Two qubits with antisymmetric exchange, and one mode with transverse coupling

With Pauli matrices X, Y, Z and an untruncated oscillator a, in units of a's quantum,
H = 0.25(X₁Z₂ − Z₁X₂) + a†a + (0.8X₁ + 0.4X₂)(a + a†).
Bound the ground energy E from below, by sums of squares and by constraints on the ground state's moments.

Bounds are rounded outwards (lower ones down, upper ones up). Gaps and percentages come from the printed numbers, unless stated otherwise.

H is real and commutes with Y₁Y₂(−1)^(a†a). A Ritz state with up to 16 quanta gives E ≤ −1.5073013, which is S ≈ 1.01 below the uncoupled level at −0.500. Dropping the square A†A with A = 0.8X₁ + 0.4X₂ + a leaves −0.8 − 0.64X₁X₂ + 0.25(X₁Z₂ − Z₁X₂), so E ≥ −1.6122, a gap of 0.10 S.

Any other squares A†A may be dropped too, if what remains acts on the qubits alone. Letting A combine a, a† and qubit operators of the same symmetry gives −1.5318, closing 77% of that gap. Further terms in A, the best pair first, with the runners-up in brackets:
X₁X₂a and X₁X₂a†: −1.5119, 96% closed (in their place, the pair with Y₁Y₂a would reach about −1.5216 and that with Z₁Z₂a −1.5226).
iY₁a and iY₁a†: −1.5107, 97% closed (in their place, the pair with Z₁X₂a would reach about −1.5107 and that with iY₂a −1.5107).
X₁Z₂a and X₁Z₂a†: −1.5095, 98% closed (in their place, the pair with iY₂a would reach about −1.5095 and that with Y₁Y₂a −1.5101).
iY₂a and iY₂a†: −1.5090, 98% closed (in their place, the pair with Y₁Y₂a would reach about −1.5090 and that with Z₁X₂a −1.5090).
Z₁X₂a and Z₁X₂a†: −1.50806, 99% closed (in their place, the pair with Z₁Z₂a would reach about −1.50896 and that with Y₁Y₂a −1.50898).

Pruned and rounded, such a certificate is H = R + Σ Qᵢⱼvᵢ†vⱼ, with Q positive semidefinite and given by its lower triangle:
v = (X₁, Z₁, X₂, iX₁Y₂, a, a†, X₁X₂a, X₁X₂a†),
Q = [0.163; −0.005, 0.031; 0.149, −0.124, 0.989; −0.012, −0.001, −0.123, 0.05; 0.192, −0.051, 0.408, −0.053, 0.354; −0.001, 0.051, −0.08, −0.053, −0.036, 0.143; 0.078, −0.053, 0.52, −0.051, 0.144, −0.036, 0.356; −0.006, −0.053, 0.089, 0.051, 0.036, −0.144, 0.036, 0.147].
Expanding reproduces H's terms with oscillators, here up to adjoints:
X₁a: 0.192 − 0.001 + 0.52 + 0.089 = 0.8
X₂a: 0.078 − 0.006 + 0.408 − 0.08 = 0.4
a†a: 0.354 + 0.143 + 0.356 + 0.147 = 1
Z₁a: −0.051 + 0.051 = 0
Z₂a: 0.051 − 0.051 = 0
iX₁Y₂a: 0.053 − 0.053 = 0
iY₁X₂a: −0.053 + 0.053 = 0
a²: −0.036 + 0.036 = 0
X₁X₂a²: 0.036 − 0.036 = 0
X₁X₂a†a: 2·0.144 − 2·0.144 = 0
What remains is R = −1.523 − 0.01X₁X₂ + 0.004X₁Z₂ − 0.002(Y₁Y₂ + Z₁X₂), whose lowest eigenvalue gives E ≥ −1.536. This short version closes 73% of the first gap.

Allowing every A that is linear in the oscillator is the same as minimizing ⟨H⟩ over moments of degree 2 with all ⟨A†A⟩ ≥ 0, and gives −1.50806. An eigenstate also has ⟨[H, O]⟩ = 0, which that optimum violates. Of the most violated cases, these four gain most, with shares from unrounded bounds:
[H, Z₂a] = −0.4iY₂ − 0.8X₁Z₂ − Z₂a + 0.5iZ₁Y₂a − 0.8i(Y₂a² + Y₂a†a) has the mean −0.014. Imposed alone, it closes 4.3% of what is left.
[H, Z₁a] = −0.8iY₁ − 0.4Z₁X₂ − Z₁a − 0.5iY₁Z₂a − 1.6i(Y₁a² + Y₁a†a) has the mean 0.014. Imposed alone, it closes 3.3% of what is left.
[H, X₂a] = −0.4 − 0.8X₁X₂ − X₂a + 0.5iX₁Y₂a has the mean −0.0042. Imposed alone, it closes 2.0% of what is left.
[H, X₁a] = −0.8 − 0.4X₁X₂ − X₁a − 0.5iY₁X₂a has the mean 0.0032. Imposed alone, it closes 1.3% of what is left.
A ground state has ⟨O†[H, O]⟩ ≥ 0 as well, since O cannot lower its energy. One case limits the fourth moment:
O = a²: ⟨1.6X₁a†²a + 0.8X₂a†²a + 2a†²a²⟩ ≤ 0.

In the table O runs over the products whose commutator fits the degree, and ⟨Oᵢ†[H, Oⱼ]⟩ is a positive matrix.
constraints | moments | lower bound | gap/S | time
degree 2: squares | 27 | −1.50806 | 7.5e-4 | 20 ms
and [H, O] | 27 | −1.507366 | 6.4e-5 | 20 ms
and O†[H, O] | 27 | −1.507366 | 6.4e-5 | 40 ms
degree 4: squares alone | 65 | −1.50806 | 7.5e-4 | 40 ms
and O†[H, O] for O = a² | 65 | −1.50780 | 4.9e-4 | 30 ms
and [H, O] | 65 | −1.507319 | 1.8e-5 | 40 ms
and O†[H, O] | 65 | −1.5073098* | 8.4e-6 | 0.1 s
*Proved, but the solver was too inaccurate to tell whether these constraints give more.
Squares of degree 4 alone gain nothing, as their quartic terms cannot cancel. The solver's residuals are bounded with the ground state's ‖aᵏψ‖ ≤ 1.2ᵏ, which follows from taking those powers for O. Maximizing ⟨H⟩ under the last row's constraints gives E ≤ −1.507271 with no trial state.

With ⟨H⟩ held below the Ritz bound, the sixth row encloses these moments of the equal mixture of ground states:
moment | first row's optimum (uncertified) | proved
⟨X₁Z₂⟩ | −0.333 | [−0.333, −0.331]
⟨Z₁X₂⟩ | 0.207 | [0.204, 0.207]
⟨X₁a⟩ | −1.134 | [−1.129, −1.127]
⟨X₂a⟩ | −1.098 | [−1.096, −1.094]
⟨a²⟩ | 1.346 | [1.340, 1.342]
⟨a†a⟩ | 1.320 | [1.307, 1.310]